Bounds on the spread of a 8a′ hole in cis-HNSO

HNSO is a chain H–N–S–O with dihedral angle τ (0° is cis), with z pointing from N to S and H in the yz plane on the +y side. It has N–H = 1.03 Å, N–S = 1.54 Å, O–S = 1.48 Å, ∠HNS = 115°, ∠OSN = 120° and τ = 0°. Ĥ is the Coulomb Hamiltonian of 18 electrons (14 more are frozen) in 11 orbitals: 7a′² 8a′² 9a′² 10a′² 11a′² 2a″² 12a′² 13a′² 3a″² of Hartree–Fock (RHF) in cc-pVDZ, and the lowest 2 of the 4 virtual combinations closest to the STO-3G space. Its rounded integrals define a finite-basis problem, not the continuum one. Energies are in eV, with totals counted from E(RHF) = −527.336 Eh. The Fock levels are 7a′ −38.43 (61% on O), 8a′ −33.36 (54% on N), 9a′ −23.51 (37% on S), 10a′ −18.71 (43% on O), 11a′ −16.98, 2a″ −16.37 (47% on S), 12a′ −13.46 (58% on N), 13a′ −12.50 (58% on O), 3a″ −11.72 (52% on N), 4a″ 2.67 (49% on S) and 14a′ 11.48 (50% on S). Percentages are uncertified weights of orbitals on atoms and, below, of vectors in excitations i → a of the RHF determinant (only the largest are listed).

ψ is the lowest of 642 ¹A′ states (in Cs). An electron is suddenly removed from 8a′. Bound the probability F(t) that the ion is left less than t above ψ, from k Lanczos steps on the normalized hole state. Their diagonal and off-diagonal elements a_k and b_k are fixed by its first 2k energy moments (ψ comes from an untimed, verified diagonalization). Bounds are rounded outwards. Widths are taken from the printed bounds; other table entries, intermediate steps and diagnostics use unrounded values.

The 8a′ spin orbital has occupation 0.9991, and its hole spreads over 2760 ²A′ states with mean a₁ = 33.316, against Koopmans' 33.36. The variance, b₁² = 5.876², is 15% 8a′ 3a″ → 4a″, 13% 7a′ 3a″ → 4a″ and 9.9% 9a′ 3a″ → 4a″. By Cantelli, F(25) ≤ 5.876²/(5.876² + 8.316²) ≈ 0.334 and F(49) ≥ 15.684²/(5.876² + 15.684²) ≈ 0.876.

With a₂ = 50.560 and b₂ = 16.398, the orthonormal polynomials at t = 37 are p₁ = 3.684/5.876 = 0.6270 and p₂ = (−13.560×0.6270 − 5.876)/16.398 = −0.8768. So a line at 37 can hold at most 1/(1 + 0.6270² + 0.8768²) ≈ 0.463. It does so when the Lanczos matrix is extended to 3×3 with the diagonal element 37 − 16.398×0.6270/(−0.8768) ≈ 48.7, which gives the rounded weights 0.5208 at 29, 0.4625 at 37 and 0.0166 at 66.6. By the Chebyshev–Markov–Stieltjes inequalities, its weight below t, without and with that line, encloses the true one: F(37) is in [0.520, 0.984]. No gap is needed.

The chain goes on with (a, b) = (57.8, 22.8), (63.1, 29.8), …, and 32 steps take 270 ms. The table bounds F(t), and its last row the most that any cell of a fine partition of the energy axis can hold:
t | k = 1 | k = 2 | k = 4 | k = 8 | k = 16 | k = 32
25 | [0, 0.334] | [0, 0.156] | [0, 0.105] | [0, 0.064] | [0.002, 0.042] | [0.005, 0.024]
29 | [0, 0.650] | [0, 0.525] | [0, 0.500] | [0.002, 0.420] | [0.012, 0.324] | [0.023, 0.279]
31 | [0, 0.866] | [0, 0.857] | [0.008, 0.807] | [0.028, 0.752] | [0.068, 0.677] | [0.174, 0.500]
33 | [0, 0.998] | [0.050, 0.966] | [0.131, 0.934] | [0.216, 0.899] | [0.316, 0.853] | [0.400, 0.817]
35 | [0.075, 1] | [0.301, 0.978] | [0.364, 0.965] | [0.468, 0.941] | [0.577, 0.910] | [0.706, 0.865]
37 | [0.282, 1] | [0.520, 0.984] | [0.561, 0.976] | [0.654, 0.957] | [0.734, 0.934] | [0.793, 0.905]
41 | [0.630, 1] | [0.739, 0.992] | [0.779, 0.986] | [0.832, 0.973] | [0.867, 0.961] | [0.893, 0.950]
49 | [0.876, 1] | [0.882, 1] | [0.918, 0.996] | [0.933, 0.993] | [0.950, 0.986] | [0.958, 0.980]
any one line | ≤ 1 | ≤ 0.95 | ≤ 0.85 | ≤ 0.76 | ≤ 0.64 | ≤ 0.50

Diagonalization (uncertified) finds the main lines 0.080 at 31.65 (7.6% 8a′ hole), 0.058 at 32.31 (18% 11a′ 13a′ 3a″ → 4a″ 14a′), 0.062 at 32.60 (12% 10a′ 11a′ 12a′ → 4a″²) and 0.094 at 32.94 (27% 2a″ 3a″² → 4a″ 14a′). The widest interval left, at t = 33, is 0.06 eV from the line at 32.94. By k = 32, at least 50% of the 8a′ hole is provably outside its strongest line.

For each hole, the same bounds on F at a window's two ends bound the weight in it:
hole | occupation | a₁ | b₁ | k | heaviest Ritz line | window | weight in it
7a′ | 0.998 | 38.61 | 6.71 | 32 | 0.364 at 34.87 | 33 to 37 | [0.218, 0.697]
8a′ | 0.999 | 33.32 | 5.88 | 32 | 0.493 at 32.26 | 30 to 34 | [0.231, 0.747]
9a′ | 0.998 | 23.52 | 5.71 | 32 | 0.518 at 20.54 | 19 to 23 | [0.505, 0.746]
10a′ | 0.997 | 18.96 | 6.06 | 32 | 0.675 at 16.53 | 15 to 19 | [0.699, 0.777]
11a′ | 0.997 | 17.09 | 5.73 | 32 | 0.740 at 14.63 | 13 to 17 | [0.739, 0.748]
2a″ | 0.988 | 16.58 | 5.31 | 32 | 0.705 at 14.19 | 12 to 16 | [0.705, 0.706]
12a′ | 0.993 | 13.69 | 5.82 | 32 | 0.866 at 11.98 | 10 to 14 | [0.874, 0.876]
13a′ | 0.997 | 12.71 | 6.01 | 32 | 0.883 at 10.98 | 9 to 13 | [0.892, 0.894]
3a″ | 0.960 | 12.54 | 5.77 | 32 | 0.915 at 11.04 | 9 to 13 | [0.914, 0.915]